Casimir bounds for Fe₄ as a centred triangle

All 4 sites are Fe³⁺ (s = 5/2). H = Σ J Sᵢ·Sⱼ over 6 bonds (model values, cm⁻¹):
J = 40 on 2–3, 2–4, 3–4
J = 10 on 1–2, 1–3, 1–4
Bound E₀, the lowest of its 1296 energies, by splitting H into solvable pieces.

Bounds are rounded outwards (lower ones down, upper ones up). Gaps come from the printed bounds.

If H is a sum of pieces, E₀ is at least the sum of their lowest eigenvalues. S(A) sums the spins on the sites A, so S(A)² = Σ s(s+1) + 2Σ Sᵢ·Sⱼ. Two such spins of sizes a and b, coupled to c (written a ⊗ b → c), have S(A)·S(B) = [c(c+1) − a(a+1) − b(b+1)]/2. Images are under the 6 symmetries generated by (3 4) and (2 3).

Minimizing each bond, E₀ ≥ −3×10×(5/2)×(5/2 + 1) − 3×40×(5/2)×(5/2 + 1) = −1312.5. That would need S₁·S(2,3,4) = −3×8.75 = −26.25, below its minimum −21.25.

A star is a site with some of its neighbours. A linear program shares the couplings among stars:
  10 S₂·S(1,3,4) ≥ −10×(5/2)×(15/2 + 1) = −212.5; likewise S₃·S(1,2,4) and S₄·S(1,2,3)
  10 S₂·S(3,4) ≥ −10×(5/2)×(5 + 1) = −150; likewise S₃·S(2,4) and S₄·S(2,3)
Pairs in several pieces get their full J: 4×10 = 40 on 2–3 (and pairs equivalent by symmetry). So E₀ ≥ −3×212.5 − 3×150 = −1087.5. No weights do better: ⟨Sᵢ·Sⱼ⟩ = −6.25 on 1–2, 1–3, 1–4; −7.5 on 2–3, 2–4, 3–4 obeys all such inequalities at this energy. But it makes S(1,2,3,4)² = 35 + 2×(−3×6.25 − 3×7.5) = −47.5, below its minimum 0.

Adding triangles and tetrahedra:
  5 S(1,2,3,4)² ≥ 0
  15 S(2,3,4)² ≥ 15×(1/2)×(3/2) = 11.25
Pairs in several pieces get their full J: 30 + 10 = 40 on 2–3. Subtract the squares' s(s+1) terms, 65×8.75 = 568.75. So E₀ ≥ 11.25 − 568.75 = −557.5. Bicliques such as S(1,2)·S(3,4) gain nothing.

S(A)², S(B)² and S(A)·S(B) commute, so mixed pieces are solvable too, bonded or not:
  10 S₁·S(2,3,4) + 20 S(2,3,4)² is least at 5/2 ⊗ 1/2 → 2: 10×(−1.75) + 20×0.75 = −2.5
Subtract the squares' s(s+1) terms, 60×8.75 = 525. So E₀ ≥ −2.5 − 525 = −527.5.

Any state's mean energy bounds E₀ from above. A collinear state with 2, 3 down frustrates 1–4, 2–3 and gives −2×250 − 2×62.5 + 62.5 + 250 = −312.5. In a coupled state Sᵢ acts as gᵢS(A) (projection theorem), with g = 1 at first. Joining A to B adds the energy K times the product S(A)·S(B), where K = Σ J gᵢgⱼ over the bonds between them:
  S₂ with S₃, 5/2 ⊗ 5/2 → 3: product (12 − 8.75 − 8.75)/2 = −2.75, K = 40, energy −110; g scales by 1/2 and 1/2.
  S(2,3) with S₄, 3 ⊗ 5/2 → 1/2: product (0.75 − 12 − 8.75)/2 = −10, K = 2×40×(1/2) = 40, energy −400; g scales by (12 − 10)/0.75 = 8/3 and −5/3.
  S₁ with S(2,3,4), 5/2 ⊗ 1/2 → 2: product (6 − 8.75 − 0.75)/2 = −1.75, K = 2×10×(4/3) + 10×(−5/3) = 10, energy −17.5.
So E₀ ≤ −110 − 400 − 17.5 = −527.5, with S = 2.

method | certified E₀ | relative gap to −527.50
6 bonds | ≥ −1312.50 | 149%
+ 16 stars | ≥ −1087.50 | 106%
+ 5 triangles and tetrahedra | ≥ −557.50 | 5.7%
+ 3 bicliques | ≥ −557.50 | 5.7%
1 piece as above | ≥ −527.50 | 0
SDP, ⟨O†O⟩ ≥ 0 for O linear in the spins (2 moments, <0.1 s) | ≥ −535.94 | 1.6%
SDP, O quadratic (8 moments, <0.1 s) | ≥ −527.82 | 0.061%
collinear | ≤ −312.50 | 41%
coupled | ≤ −527.50 | 0

The bounds meet: E₀ = −527.5 cm⁻¹ exactly, and the coupled state minimizes every piece of the last split at once.